11 repelling beads joined by 12 springs

Classical beads a to k move in a plane. Each of the springs ab, bc, cd, ce, cf, de, fg, gh, gj, gk, hi, jk has the energy r²/2, and each of the 55 pairs of beads adds 1/r, r being their distance. Springs can cross. Enclose the lowest energy E₀.

Bounds are rounded outwards (lower ones down, upper ones up), the best c down, and energies in other dimensions up. Unless stated otherwise, gaps come from the printed bounds.

For any w > 0, 1/r ≥ m(w) − wr²/2 with m = (3/2)w^(1/3), and equality at w = 1/r³. Giving each pair a weight w leaves Σ m(w) plus a quadratic form in the positions, with the matrix Ω = L − L(w), where L is the springs' graph Laplacian and L(w) that of the weights. So Ω ⪰ 0 proves E₀ ≥ Σ m(w).

Equal weights. The degrees are 1, 2, 4, 2, 2, 2, 4, 2, 1, 2, 2, and det(λ − L) = λ(λ − 3)²(λ⁴ − 8λ³ + 17λ² − 9λ + 1)(λ⁴ − 10λ³ + 31λ² − 35λ + 11). Its lowest nonzero root, 0.1514, must cover the eigenvalue 11w of L(w), so w = 0.01376 (rounded down) and E₀ ≥ 19.76.

Paths. There are 12, 13, 12, 11, 6, 1 pairs at graph distances D = 1, 2, 3, 4, 5, 6. Try w = c/D³. By Cauchy–Schwarz a pair's r² is at most D times the sum of r² along a shortest path, so it loads each spring there by c/D², shared equally among such paths. The loads, divided by c, are
cf fg: 1 + 4/4 + 7/9 + 11/16 + 6/25 + 1/36 = 3.7331
bc gh: 1 + 4/4 + 4/9 + 4/16 + 4/25 + 1/36 = 2.8822
cd ce gj gk: 1 + 2/4 + 2/9 + 3/16 + 1/25 = 1.9497
ab hi: 1 + 1/4 + 3/9 + 1/16 + 3/25 + 1/36 = 1.7936
de jk: 1
Loads up to 1 keep Ω ⪰ 0, so c ≈ 0.2679. The unrounded c gives m ≈ 0.9669, 0.4835, 0.3223, 0.2417, 0.1934, 0.1612 and E₀ ≥ 25.73. Testing Ω directly allows c = 0.3502, for 28.14.

Free weights. E is convex in the Gram matrix of the beads, so its minimum in 10 dimensions is easy to find, and its unrounded distances give the best w, here rounded down.
pairs | D | r | w | m | r in 2D
ab hi | 1 | 1.189 | 0.594 | 1.2609 | 1.19
bc gh | 1 | 1.515 | 0.287 | 0.9894 | 1.52
cd ce gj gk | 1 | 1.204 | 0.573 | 1.2459 | 1.20–1.23
cf fg | 1 | 1.719 | 0.196 | 0.8713 | 1.73
de jk | 1 | 0.969 | 1.1 | 1.5484 | 0.93
ac gi | 2 | 2.702 | 0.0506 | 0.5548 | 2.70
bd be hj hk | 2 | 2.179 | 0.0966 | 0.6883 | 1.92–2.50
bf fh | 2 | 2.891 | 0.0413 | 0.5185 | 2.85
cg | 2 | 3.438 | 0.0246 | 0.4363 | 3.46
df ef fj fk | 2 | 2.574 | 0.0586 | 0.5826 | 2.34–2.86
ad ae ij ik | 3 | 3.218 | 0.03 | 0.4661 | 2.89–3.61
af fi | 3 | 4.005 | 0.0155 | 0.3740 | 3.96
bg ch | 3 | 4.518 | 0.0108 | 0.3316 | 4.47
cj ck dg eg | 3 | 4.201 | 0.0134 | 0.3563 | 3.93–4.56
ag ci | 4 | 5.553 | 0.00584 | 0.2701 | 5.48
bh | 4 | 5.580 | 0.00575 | 0.2687 | 5.71
bj bk dh eh | 4 | 5.206 | 0.00708 | 0.2880 | 4.58–5.38
dj dk ej ek | 4 | 4.947 | 0.00825 | 0.3031 | 4.68–5.72
ah bi | 5 | 6.584 | 0.0035 | 0.2277 | 6.80
aj ak di ei | 5 | 6.189 | 0.00421 | 0.2422 | 5.41–6.27
ai | 6 | 7.553 | 0.00232 | 0.1986 | 7.92
Ω has the diagonal 0.26, 0.85, 2.252, 0.101, 0.101, 1.26, 2.252, 0.85, 0.26, 0.101, 0.101, and exact elimination finds only the positive pivots 0.260, 0.216, 0.381, 0.001, 0.001, 0.223, 0.219, 0.08, 0.0005, 0.0003. So E₀ ≥ 31.48. Weights of 14 digits (0.01 s) give 31.50, and with the best of 150 descents in 2D,
31.50 ≤ E₀ ≤ 31.65.

Relative to the upper bound, the gap is 38% with equal weights, 19% with paths, 11% with the best c and 0.47% with free weights. The relaxed optimum spans 5 dimensions (numerically), with Σx² = 66.9, 7.07, 6.02, 0.469, 0.469 along its principal axes. The trial has Σx² = 67.6, 13.4. Of the gap, from unrounded values, 0.6% is the quadratic form Ω, and the tangents lose 99.4%, led by the rows of bd (34.3%), df (17.2%) and ad (16.6%). The best energies found in 1D (40.85) and in 3D (31.51) obey the same bound.